Using the spin of an open shell in a 2-RDM bound: 7 electrons in 6 orbitals of the radical anion of methylenecyclobutane

C₅H₈⁻, the radical anion of methylenecyclobutane (SMILES C=C1CCC1, with its heavy atoms numbered from the left). Bond lengths in Å: C1–C2 1.45; C1–H6, C1–H7 1.10. We keep 7 electrons in 6 localized ROHF/6-31G* orbitals of the doublet, and freeze the other 32. Filled in the mean field: 1 = σ(C1–H6), 2 = σ(C1–H7), 3 = π(C1–C2). Half filled: 4 = π*(C1–C2). Empty: 5 = σ*(C1–H6), 6 = σ*(C1–H7).

H = Σ h_pq E_pq + ½ Σ (pq|rs)(E_pq E_rs − δ_qr E_ps), where E_pq = a_p†a_q + b_p†b_q, and a and b annihilate up and down electrons. Our bounds are for this finite model, defined by these rounded integrals, with h_pq = h_qp, (pq|rs) = (qp|rs) = (rs|pq) and all others zero. Repulsion integrals under 12 were replaced by their mean field. All energies are in millihartree.
h11 = −2835, h22 = −2835, h33 = −2234, h44 = −1932, h55 = −2040, h66 = −2040, h12 = −146, h13 = 15, h14 = −27, h15 = −359, h16 = −55, h23 = 15, h24 = −27, h25 = −55, h26 = −359, h34 = −353, h35 = −43, h36 = −43, h45 = 10, h46 = 10, h56 = 1
(11|11) = 674, (11|22) = 384, (11|33) = 347, (11|44) = 334, (11|55) = 627, (11|66) = 412, (22|22) = 674, (22|33) = 347, (22|44) = 334, (22|55) = 412, (22|66) = 627, (33|33) = 430, (33|44) = 395, (33|55) = 361, (33|66) = 361, (44|44) = 380, (44|55) = 343, (44|66) = 343, (55|55) = 635, (55|66) = 442, (66|66) = 635
(12|12) = 14, (13|13) = 16, (14|14) = 20, (15|15) = 151, (16|16) = 21, (23|23) = 16, (24|24) = 20, (25|25) = 21, (26|26) = 151, (34|34) = 128, (35|35) = 14, (36|36) = 14, (45|45) = 16, (46|46) = 16, (56|56) = 25
(11|12) = 17, (11|14) = 18, (11|25) = 33, (11|26) = 90, (11|34) = 97, (11|36) = 21, (11|45) = −25, (11|46) = 13, (22|12) = 17, (22|15) = 90, (22|16) = 33, (22|24) = 18, (22|34) = 97, (22|35) = 21, (22|45) = 13, (22|46) = −25, (33|15) = 66, (33|26) = 66, (33|56) = −17, (44|15) = 59, (44|26) = 59, (55|12) = 13, (55|14) = 17, (55|25) = 24, (55|26) = 104, (55|34) = 100, (55|36) = 18, (55|45) = −18, (66|12) = 13, (66|15) = 104, (66|16) = 24, (66|24) = 17, (66|34) = 100, (66|35) = 18, (66|46) = −18
(12|15) = 12, (12|16) = 14, (12|25) = 14, (12|26) = 12, (12|56) = 13, (13|14) = 17, (13|34) = −15, (14|15) = −17, (15|26) = 40, (15|34) = 32, (15|45) = 16, (16|25) = 13, (16|56) = 19, (23|24) = 17, (23|34) = −15, (24|26) = −17, (25|56) = 19, (26|34) = 32, (26|46) = 16, (35|45) = 13, (36|46) = 13

How cheaply can we narrow the window on the energy E of the lowest doublet, and how much comes from its spin alone? The variational 2-RDM (two-electron reduced density matrix) lower bound, or bootstrap, is a semidefinite program. Its unknowns are the one- and two-body moments (expectation values), and it minimizes ⟨H⟩ under conditions that the true state meets. The moments that it finds, the minimizer, need not be those of any state. They can be taken real, and averaged over spin rotations. For an open shell, averaging over rotations makes the program smaller but the bound weaker. We start with the sum rules ⟨N⟩ = 7, ⟨E_pq N⟩ = 7⟨E_pq⟩ and ⟨S²⟩ = ¾, and with ⟨O†O⟩ ≥ 0 for every O that removes two electrons (the P condition), adds two (Q) or moves one (G). Our plan from the start is to take the state with Sz = S in place of the average over rotations. In the first step we compare that with some cheap conditions, and then we set a target for the gap. At each later step we try further conditions, going on to larger ones, up to a limit, if none gains much. We shortlist them by their results, and from that list keep the cheapest that meets the target, or else the cheapest that gains at least three quarters as much as the best.

For orbital 1, say, α1 = a1†a1, β1 = b1†b1, α1′ = 1 − α1, n1 = E11, m1 = 2 − n1, S1 is its spin, and s1 and d1 project on single and double occupation. A configuration lists the number of electrons in each orbital. The upper bound comes from a truncated configuration-interaction (CI) trial state, here CISD (up to two electrons moved from 222100), at −9816.30. Its main configurations, with their weights rounded down, are 222100 98.1%, 022120 0.69%, 202102 0.69%, 121210 0.09%, 211201 0.09%, 112111 0.09%. We build several such states with the help of full CI, which is affordable here, and pick one with a small error. Full CI also guides the search, by showing how much is left to gain. Numbers are computed in floating point unless they are called proved. Proved bounds are rounded outwards. Unproved energies and gains can be off by 1 in their last digit, as we round them so that they add up. Working uses the printed numbers, an expectation value given without working uses the unrounded moments, and a 0 may be a small number rounded.

Step 1. P, Q and G give −9819.18, which leaves a gap of 2.88. We show a few of the moments, rounded, in units of 10⁻⁴. We mostly pick ones that differ a lot from the trial state's, or that a test below depends on.
moment | meaning | trial state | minimizer
d5 | σ*(C1–H6) doubly occupied | 74 | 89
m1n6 | holes in σ(C1–H6) times electrons in σ*(C1–H7) | 13 | 99
n5n6 | electrons in σ*(C1–H6) times electrons in σ*(C1–H7) | 10 | 107
S1·S4 | spin correlation of σ(C1–H6) and π*(C1–C2) | 0 | 8
S2·S4 | spin correlation of σ(C1–H7) and π*(C1–C2) | 0 | 8
S2·S5 | spin correlation of σ(C1–H7) and σ*(C1–H6) | 2 | 11
E51² | a pair from σ(C1–H6) to σ*(C1–H6) | −1656 | −1755
Against the trial state, the minimizer changes the terms of H that move no electrons by +4.35. Among the others, it saves most on moving a pair from σ(C1–H6) to σ*(C1–H6) (−1.51), then a pair from σ(C1–H7) to σ*(C1–H7) (−1.51), then two electrons from σ(C1–H6) and σ(C1–H7) to σ*(C1–H6) and σ*(C1–H7) (−0.63).

In this step we search separately for inequalities that involve the total spin, and reserve up to two numbered tests for them, even if other kinds of test promise more. To find the other numbered tests, we scan thousands of simple inequalities and equations at the minimizer, and pick a few that it breaks, favouring short ones with a large estimated gain.

(1) Let T = S3 + S4, the spin of π(C1–C2) and π*(C1–C2), and R = S − T. They must couple to spin ½, so T·S = ½(S² + T² − R²) is 0 if T² = 0, and otherwise has these ranges: T² = ¾, −¼ to ¾; T² = 2, −½ to 1. So T² − T·S ≥ 0.
⟨T·R⟩ = ⟨S1·S3 + S2·S3 + S3·S5 + S3·S6 + S1·S4 + S2·S4 + S4·S5 + S4·S6⟩ = −1 + (−1) + 0 + 0 + 8 + 8 + (−5) + (−5) = 4
With T·S = T² + T·R, ⟨T² − T·S⟩ = ⟨−T·R⟩ = −4, which is impossible. The trial state gives 0.2.

(2) While π*(C1–C2) holds one electron, the other orbitals have spin 0 or 1, to make ½ in all. Then S4·S = ½(S² + S4² − (S − S4)²) is ¾ or −¼. So S4·S ≤ ¾ s4.
⟨S4·S⟩ = ⟨¾ s4 + S1·S4 + S2·S4 + S3·S4 + S4·S5 + S4·S6⟩ = ¾(9963) + 8 + 8 + (−3) + (−5) + (−5) ≈ 7475
⟨¾ s4 − S4·S⟩ = ¾(9963) − 7475 = −2.75, which is impossible. The trial state gives 0.1.

(3) The spin of σ(C1–H7) can couple to σ*(C1–H6) only while that holds one electron, and S2·S5 is −¾ in a singlet and ¼ in a triplet. So S2·S5 ≤ ¼ s5.
⟨¼ s5 − S2·S5⟩ = ¼(14) − 11 = −7.5, which is impossible. The trial state gives 3.1. Mixing in 7.5/10.6 ≈ 71% of the trial state would repair it, so alone it can close at most that much of the gap.

Erdahl's T1 condition is ⟨O†O + OO†⟩ ≥ 0 for any sum O of products of three annihilators. The three-body terms cancel. T2 is like T1, but for products of a creator followed by two annihilators. T2′ extends T2 by letting each of its two squares add its own single annihilators, on any of the same orbitals, to O. Braces limit O to some orbitals. Three sets in braces give the orbitals for each of O's three factors. We can ask that a few orbitals have a positive reduced density matrix, with only the electron numbers and spins that the other orbitals can complete. Its higher moments are new unknowns, shared with any other condition on those orbitals.
A condition's cost is its number of Lagrange multipliers: one for an equation or inequality, and r(r + 1)/2 for each spin block with r rows, which makes 2034 for P, Q and G. Its least eigenvalue is that of its matrix at the current minimizer, in the moments' units, with a row for each distinct product of operators. Its gain is the rise in the bound when we add it and solve again. A density matrix has a row for each allowed state. Higher moments are chosen to make the least eigenvalue as large as possible, even where kept conditions share them.
Instead of averaging over rotations, we can take the member |ψ⟩ of the multiplet with Sz = S. Its up and down moments are then separate unknowns, the sum rules say that N↑ − 4, N↓ − 3 and S₊ = Σ a_p†b_p annihilate it, and each block has one change in Sz instead of one spin.
To search for good orbitals for a type of condition, we estimate the gains of many choices, solve with up to three of the most promising, and list the best. Other candidates may just take the orbitals of a numbered test. In all we solve with 17 conditions, and list 10.
condition | cost | least eigenvalue | gain
(3) alone | 1 | – | 0.04
(1) alone | 1 | – | 0.03
(2) alone | 1 | – | 0.01
density matrix of {2,5} | 15 | −3.7 | 0.04
(1) for every choice of orbitals | 15 | – | 0.03
T2′ on {2,5} | 81 | −13 | 0.04
T2 on {1,5,6}†{5}{1,2} | 99 | −13 | 0.23
T1 on {1,2}{5,6}{1,2,5,6} | 146 | −12 | 0.60
T1 on {1,2,5,6} | 220 | −13 | 0.61
P, Q and G for Sz = S | 5772 | – | 1.08
Taking Sz = S gains most in this table, but we put a low cap on the others' cost. Adding all of T1 instead would gain 1.93 at a cost of 2695. As planned, we take Sz = S from now on, and the gap falls to 1.80. We set a target of 0.5.

Step 2. The unit is now 10⁻⁵.
moment | meaning | trial state | minimizer
d6 | σ*(C1–H7) doubly occupied | 737 | 833
s4 | π*(C1–C2) singly occupied | 99695 | 99641
n5n6 | electrons in σ*(C1–H6) times electrons in σ*(C1–H7) | 98 | 523
α4 − β4 | spin density of π*(C1–C2) | 99694 | 99612
α5 − β5 | spin density of σ*(C1–H6) | 19 | 38

The negative eigenvalues of the whole T1 matrix, over spin orbitals, add up to −1711 in those units, with most weight on products of the orbitals 156 (10%), 256 (10%), 125 (8%) and 126 (8%). Those of T2 add up to −9321, led by 5†15 (4%), 6†26 (4%), 5†26 (4%) and 6†15 (4%).

(4) X = β3′ + α4 − α3′ − β4 takes integer values, so X(X − 1) ≥ 0.
⟨½X(X − 1)⟩ = ⟨α3′ + β4 − α3′β3′ − α3′α4 + β3′α4 + α3′β4 − β3′β4 − α4β4⟩ = 31 + 312 − 29 − 30 + 233 + 10 − 250 − 297 = −20, which is impossible. The trial state gives 1.2.

(5) In a doublet, the spins of π(C1–C2) and π*(C1–C2) are correlated equally along every axis, since 3 S3z S4z − S3·S4 has spin 2, which can't couple ½ to ½.
⟨3 S3z S4z − S3·S4⟩ = ⟨−½ α3′α4 + ½ β3′α4 + ½ α3′β4 + a3†b4†b3a4 − ½ β3′β4⟩ = −½(30) + ½(233) + ½(10) + 1 − ½(250) = −17.5, which is impossible.

(6) This tests the amplitude for moving two electrons from σ(C1–H7) and σ*(C1–H6) to σ(C1–H6) and σ*(C1–H7) with the T2 operators u = b6†a2a6, v = b6†a1a5 and w = b5†a1a6, writing (u,v) for ⟨u†v + vu†⟩.
(u,u) = ⟨α2α6β6′ + α2′α6′β6⟩ = ⟨α6 − α2′α6 + α2′β6 − α6β6⟩ = 946 − 890 + 791 − 833 = 14
(v,v) = ⟨α1α5β6′ + α1′α5′β6⟩ = ⟨α5 − α1′α5 + α1′β6 − α5β6⟩ = 946 − 890 + 122 − 141 = 37
(w,w) = ⟨α1β5′α6 + α1′β5α6′⟩ = ⟨α6 + α1′β5 − α1′α6 − β5α6⟩ = 946 + 791 − 112 − 141 = 1484
(u,v) = ⟨a2†a6†a5a1⟩ = −2
(u,w) = ⟨−a1†b6†b5a2⟩ = 261
(v,w) = ⟨−a6†b6†b5a5⟩ = −214
For O = 5u − 3v − w, (O,O) = 25(14) + 9(37) + 1484 − 30(−2) − 10(261) + 6(−214) = −1667, which is impossible. The trial state gives 423. So alone it can close at most 1667/2090 ≈ 80% of the gap.

Spin-resolved P, Q and G count only the part of O|ψ⟩ whose spin equals its Sz = M ≥ 0. With O′ = [S₊, O] and O″ = [S₊, O′], its squared norm is ⟨O†O⟩ − ⟨O′†O′⟩/(2M + 2) + ⟨O″†O″⟩/(2(2M + 2)(2M + 3)). The quadrupole sum rules say that all two-body operators of spin 2 have zero expectation in a doublet.
We solve with 20 conditions, and list 12. From a long list like this one we also drop some at random, but never the best of all.
condition | cost | least eigenvalue | gain
(4) alone | 1 | – | 0.02
(6) alone | 1 | – | 0.08
(6) with any coefficients | 6 | −51 | 0.12
(4) for every choice of orbitals | 15 | – | 0.02
T2 on {2,6}†{1,5}{1,5} | 116 | −71 | 0.10
quadrupole sum rules | 120 | – | 0.08
density matrix of {2,5,6} | 218 | – | 0.08
T1 on {1,2,5,6} | 620 | −84 | 0.44
spin-resolved P | 786 | −7.8 | 0.01
spin-resolved Q | 786 | −12 | 0.01
T2′ on {2,5,6}†{1}{1,5,6} | 912 | −105 | 0.22
spin-resolved G | 3294 | −18 | 0.06
We keep T1 on {1,2,5,6}, and the gap falls to 1.36.

Step 3.
moment | meaning | trial state | minimizer
s4 | π*(C1–C2) singly occupied | 99695 | 99556
m1n5 | holes in σ(C1–H6) times electrons in σ*(C1–H6) | 3065 | 3297
n5n6 | electrons in σ*(C1–H6) times electrons in σ*(C1–H7) | 98 | 493
α4 − β4 | spin density of π*(C1–C2) | 99694 | 99538
α5 − β5 | spin density of σ*(C1–H6) | 19 | 51

The negative eigenvalues of T1 add up to −1794, led by 145 (7%), 246 (7%), 156 (6%) and 256 (6%). Those of T2 add up to −9237, led by 5†15 (4%), 6†26 (4%), 5†26 (3%) and 6†15 (3%).

(7) This tests the amplitude for moving an electron from π(C1–C2) to π*(C1–C2) with the T2 operators u = a3†b3b4 and v = a4†b3b4.
(u,u) = ⟨α3′β3β4 + α3β3′β4′⟩ = ⟨β3′ − α3′β3′ + α3′β4 − β3′β4⟩ = 293 − 41 + 7 − 251 = 8
(v,v) = ⟨β3α4′β4 + β3′α4β4′⟩ = ⟨β4 + β3′α4 − β3′β4 − α4β4⟩ = 358 + 236 − 251 − 349 = −6, which is already impossible
(u,v) = ⟨a4†a3β3′ − a4†a3β4⟩ = −45 − (−2) = −43
For O = u + v, (O,O) = 8 + (−6) + 2(−43) = −84, which is impossible. The trial state gives 2.4.

(8) This tests the amplitude for moving an electron from π(C1–C2) to π*(C1–C2) with the T1 operators u = b1a3b5, v = b1a4b5, w = b2a3b6 and x = b2a4b6.
(u,u) = ⟨β1α3β5 + β1′α3′β5′⟩ = ⟨β5 + β1′α3′ − β1′β5 − α3′β5⟩ = 890 + 13 − 868 − 30 = 5
(v,v) = ⟨β1α4β5 + β1′α4′β5′⟩ = ⟨β1′ − β1′α4 − β1′β5 + α4β5⟩ = 922 − 872 − 868 + 816 = −2, which is already impossible
(w,w) = ⟨β2α3β6 + β2′α3′β6′⟩ = ⟨β6 + β2′α3′ − β2′β6 − α3′β6⟩ = 890 + 13 − 868 − 30 = 5
(x,x) = ⟨β2α4β6 + β2′α4′β6′⟩ = ⟨β2′ − β2′α4 − β2′β6 + α4β6⟩ = 922 − 872 − 868 + 816 = −2, which is already impossible
(u,v) = ⟨−a4†a3β1′ + a4†a3β5⟩ = −(−18) + (−39) = −21
(u,w) = ⟨b2†b6†b5b1⟩ = −18
(u,x) = 0
(v,w) = 0
(v,x) = ⟨b2†b6†b5b1⟩ = −18
(w,x) = ⟨−a4†a3β2′ + a4†a3β6⟩ = −(−18) + (−39) = −21
For O = u + v + w + x, (O,O) = 5 + (−2) + 5 + (−2) + 2(−21) + 2(−18) + 2(0) + 2(0) + 2(−18) + 2(−21) = −150, which is impossible. The trial state gives 13.6.

We solve with 29 conditions, and list 12.
condition | cost | least eigenvalue | gain
(8) alone | 1 | – | 0.10
(7) alone | 1 | – | 0.07
(8) with any coefficients | 10 | −38 | 0.10
(7) for every choice of orbitals | 15 | – | 0.07
quadrupole sum rules | 120 | – | 0.09
spin-resolved Q | 786 | −5.5 | 0.01
spin-resolved P | 786 | −12 | 0.01
T2 on {5,6}†{5,6}{1,2,3,6} | 2190 | −41 | 0.14
T1 on {1,2,4,5,6} | 2660 | −68 | 0.42
spin-resolved G | 3294 | −25 | 0.05
T2 on {1,2,5,6}†{1,2}{1,2,5,6} | 5112 | −51 | 0.21
T2′ on {2,5,6}†{1,5,6}{1,2,5,6} | 5454 | −55 | 0.21
We keep T1 on {1,2,4,5,6}, and the gap falls to 0.94.

Step 4.
moment | meaning | trial state | minimizer
s4 | π*(C1–C2) singly occupied | 99695 | 99629
m2n6 | holes in σ(C1–H7) times electrons in σ*(C1–H7) | 3065 | 3266
n5n6 | electrons in σ*(C1–H6) times electrons in σ*(C1–H7) | 98 | 336
α1 − β1 | spin density of σ(C1–H6) | 24 | 44
α4 − β4 | spin density of π*(C1–C2) | 99694 | 99613
Against the trial state, the minimizer changes the terms of H that move no electrons by +2.06. Among the others, it saves most on moving a pair from σ(C1–H6) to σ*(C1–H6) (−0.62), then a pair from σ(C1–H7) to σ*(C1–H7) (−0.62), then two electrons from σ(C1–H6) and σ(C1–H7) to σ*(C1–H6) and σ*(C1–H7) (−0.44).

The negative eigenvalues of T1 add up to −1007, led by 356 (16%), 124 (11%), 135 (5%) and 236 (5%). Those of T2 add up to −5373, led by 3†12 (5%), 1†36 (5%), 2†35 (5%) and 5†15 (3%).

(9) This tests the amplitude for moving a pair from σ(C1–H7) to π(C1–C2) with the T1 operators u = a2b2b6, v = a2b2b4, w = a3b3b6 and x = b3a4b6.
(u,u) = ⟨α2β2β6 + α2′β2′β6′⟩ = ⟨β6 + α2′β2′ − α2′β6 − β2′β6⟩ = 34
(v,v) = ⟨α2β2β4 + α2′β2′β4′⟩ = ⟨β4 + α2′β2′ − α2′β4 − β2′β4⟩ = 830
(w,w) = ⟨α3β3β6 + α3′β3′β6′⟩ = ⟨β6 + α3′β3′ − α3′β6 − β3′β6⟩ = 772
(x,x) = ⟨β3α4β6 + β3′α4′β6′⟩ = ⟨β3′ − β3′α4 − β3′β6 + α4β6⟩ = 755
(u,v) = ⟨b6†b4 − b6†b4α2′ − b6†b4β2′⟩ = 121
(u,w) = ⟨a3†b3†b2a2⟩ = 125
(u,x) = ⟨−a4†b3†b2a2⟩ = −116
(v,w) = 0
(v,x) = 0
(w,x) = ⟨a4†a3β3′ − a4†a3β6⟩ = −4
For O = 7u − v − w + x, (O,O) = 49(34) + 830 + 772 + 755 − 14(121) − 14(125) + 14(−116) + 2(0) − 2(0) − 2(−4) = −1037, which is impossible. The trial state gives 957.

(10) This tests the amplitude for moving an electron from π(C1–C2) to π*(C1–C2) with the T2 operators u = a3†b3b4, v = a4†b3b4 and w = a6†b3b4.
(u,u) = ⟨α3′β3β4 + α3β3′β4′⟩ = ⟨β3′ − α3′β3′ + α3′β4 − β3′β4⟩ = 279 − 42 + 9 − 243 = 3
(v,v) = ⟨β3α4′β4 + β3′α4β4′⟩ = ⟨β4 + β3′α4 − β3′β4 − α4β4⟩ = 311 + 243 − 243 − 303 = 8
(w,w) = ⟨β3β4α6′ + β3′β4′α6⟩ = ⟨β4 − β3′β4 + β3′α6 − β4α6⟩ = 311 − 243 + 120 − 109 = 79
(u,v) = ⟨a4†a3β3′ − a4†a3β4⟩ = −35 − (−4) = −31
(u,w) = ⟨a6†a3β3′ − a6†a3β4⟩ = −5 − 7 = −12
(v,w) = ⟨a6†a4β3′ − a6†a4β4⟩ = −7 − 0 = −7
For O = 5u + 5v + w, (O,O) = 25(3) + 25(8) + 79 + 50(−31) + 10(−12) + 10(−7) = −1386, which is impossible. The trial state gives 67.

We solve with 19 conditions, and list 12.
condition | cost | least eigenvalue | gain
(10) alone | 1 | – | 0.05
(10) for every choice of orbitals | 60 | – | 0.05
quadrupole sum rules | 120 | – | 0.06
T1 on {2,3}{4,6}{2,3,4} | 362 | −30 | 0.05
T1 on {2,3,4,6} | 620 | −32 | 0.08
spin-resolved P | 786 | −3.4 | 0.00
spin-resolved Q | 786 | −6.7 | 0.01
spin-resolved G | 3294 | −13 | 0.04
T2′ on {2,5,6}†{1,5,6}{1,2,5,6} | 5454 | −18 | 0.05
T2 on {1,2,5,6} | 8432 | −22 | 0.09
all of T1 | 8610 | −69 | 0.39
T2 on {1,2,4,5,6}†{1,2,5,6}{1,2,5,6} | 13140 | −26 | 0.12
We keep all of T1, and the gap falls to 0.55.

We stop here, as the bound is within 0.3 of the exact energy.

The bound falls short of the target. All three spin-resolved conditions and the quadrupole sum rules, in place of our additions, would leave 1.68. Leaving out each addition in turn would lose 0.00, 0.00 and 0.39. For comparison, P, Q and G for Sz = S would leave 0.37 with all of T2′ at a cost of 109632.

For the conditions that we kept, the Lagrange multipliers write H as a constant plus terms with nonnegative expectation values (a sum-of-squares certificate, too long to print). Rounding them and the trial state, checking in exact arithmetic and rounding the result outwards proves −9816.85 ≤ E ≤ −9816.29.
Evaluating the certificate in the trial state shows where the remaining gap is, rounded so as to add up: 0.05 in Q, 0.37 in G and 0.13 in all of T1. The other conditions have under 0.01 each. Full CI gives −9816.66, so 0.36 of the gap is the trial state's own error.